Jaynes–Cummings–Hubbard model on the sodalite net at filling 1

Each site of the infinite sodalite net (the corners and edges of space-filling truncated octahedra) holds any number of photons a, and one two-level atom with lowering operator σ, so that n = a†a + σ†σ counts excitations. A site has 4 neighbours.
H = −Σ_⟨ij⟩ K_ij + Σ u_i, with K_ij = a_i†a_j + h.c. and u = −16(a†σ + σ†a).
Bound e, the lowest energy per site at mean density ⟨n⟩ = 1.

Bounds and percentage ranges are rounded outwards (lower ends down, upper ends up), and the tail's coefficients down. Gaps and other percentages come from the printed numbers.

Anderson's bound writes H as a sum of overlapping cluster Hamiltonians h, each at least its lowest level. A chemical potential handles the density: replacing u by v = u + 12n shifts e by 12. Each h conserves N = Σ n, so small N can be diagonalized (levels at or near the minimum are rounded down, to certified floors). For the tail of large N, h is bounded by a sum of one-site floors, since ±K_ij ≤ n_i + n_j, and a tangent to the lower polariton, −16√n, gives u ≥ −12 − (16/3)n.
A bond has h = −K₁₂ + ¼(v₁ + v₂). On |σ, σ⟩, |a, σ⟩, |a, a⟩, |aσ, 0⟩, |a², 0⟩ (symmetrized) it is [6, −4√2, 0, 0, 0; −4√2, 6, −4√2, −1, 0; 0, −4√2, 6, 0, −2; 0, −1, 0, 6, −4√2; 0, 0, −2, −4√2, 6]. For N = 0…5 the lowest levels are 0, −1.531, −2.5336, −2.43, −1.999, −1.369. For whole n the floor is (2/3)n − 3 ≥ 0.6n − 3 on each end, so h ≥ 0.6N − 6, which is at least −2.4 from N = 6 on. So e ≥ −12 + 2 × (−2.5336) ≥ −17.068.

For the star of bonds around a site, let h be 0.63u + 8.29n at the centre, plus the mean of 0.37u + 5.63n − 2K over its 4 neighbours. For N = 0…8 the lowest levels are 0, −1.975, −2.31, −2.55, −2.693, −2.715, −2.488, −2.143, −1.719, and none is below −1.236 from there to N = 22. For whole n the floor is 2.93n − 7.56 ≥ 0.41n − 7.56 on the centre and 0.41416n − 1.11 ≥ 0.41n − 1.11 on each of 4 tips, so h ≥ 0.41N − 12, which is at least −2.57 from N = 23 on. The stars add up to H with u replaced by u + 13.92n, so e ≥ −13.92 − 2.715 ≥ −16.635.

Trial states bound e from above. The best Gutzwiller product of one-site states that was found has probabilities P(0), P(1), … ≈ 0.128, 0.751, 0.114, 0.007, <0.001, … with |⟨a⟩| = 0.63 and |⟨σ⟩| = 0.37. From its unrounded amplitudes, on-site energy −14.7631 and hopping −1.5797 give e ≤ −16.342. Products of clusters of 2 sites, holding 1/4 of the bonds, give −16.363. Those of 3 sites, holding 1/3 of the bonds, give −16.370.

In the table, a cluster's bonds first have equal weights within a class, each with its share of its ends. Then each u, n and bond gets its own weight. The chemical potential is optimized for every entry. Sectors up to the listed N are certified one by one, on symmetric states, which hold the lowest level by Perron–Frobenius. Gaps from the reweighted bounds to −16.370 are relative to T = 1.56, the size of the hopping energy in the cluster product.
clusters | sites | N ≤ | states in the largest sector | e ≥ (equal) | e ≥ (reweighted) | gap | seconds
bonds | 2 | 18 | 37 | −17.068 | −17.068 | 45% | 0.04
pairs of adjacent bonds | 3 | 12 | 301 | −16.856 | −16.831 | 30% | 0.4
4-rings | 4 | 12 | 666 | −16.742 | −16.742 | 24% | 0.2
stars | 5 | 23 | 20084 | −16.657 | −16.635 | 17% | 6

Once averaged over the lattice's symmetries, a state has the same ⟨n⟩, ⟨u⟩ and ⟨K⟩ throughout each class, and reweighting exploits that. The optimum of the equally weighted stars has these uncertified averages:
part | averages | its best share of the class's u or K
α: 1 site of degree 4 | ⟨n⟩ = 1.00, ⟨u⟩ = −14.95 | 0.63
β: 4 sites of degree 1 | ⟨n⟩ = 1.00, ⟨u⟩ = −15.28 | 0.37
4 bonds α–β | ⟨K⟩ = 0.77 | 1.00
After reweighting, ⟨u⟩ = −15.06 on sites and ⟨K⟩ = 0.79 on bonds. Leaving the weights of n or of u unoptimized gives −16.648 or −16.657. With all weights free, also making equivalent sites agree on every P(n) up to n = 4 gives −16.633. At the reweighted optimum (−16.635) the 5-site cluster has N = 5, and P(n) ≈ 0.098, 0.808, 0.091, 0.003, <0.001, … on a site of degree 4, against 0.123, 0.761, 0.110, 0.006, <0.001, … in the cluster product. Thus −16.633 ≤ e ≤ −16.370, and the Gutzwiller bound is too high by 1.7% to 19% of T.

With the hopping scaled by s, using reweighted 4-rings:
s | e ≥ | Gutzwiller e ≤
1/4 | −16.040 | −16.000
1/2 | −16.167 | −16.000
3/4 | −16.397 | −16.042
5/4 | −17.191 | −16.798
3/2 | −17.719 | −17.342
2 | −18.931 | −18.583
As e is concave in s, the true hopping energy at s = 1 is at least (−18.931 + 16.37)/1 = −2.561 and at most (−16.37 + 16.04)/0.75 = −0.44.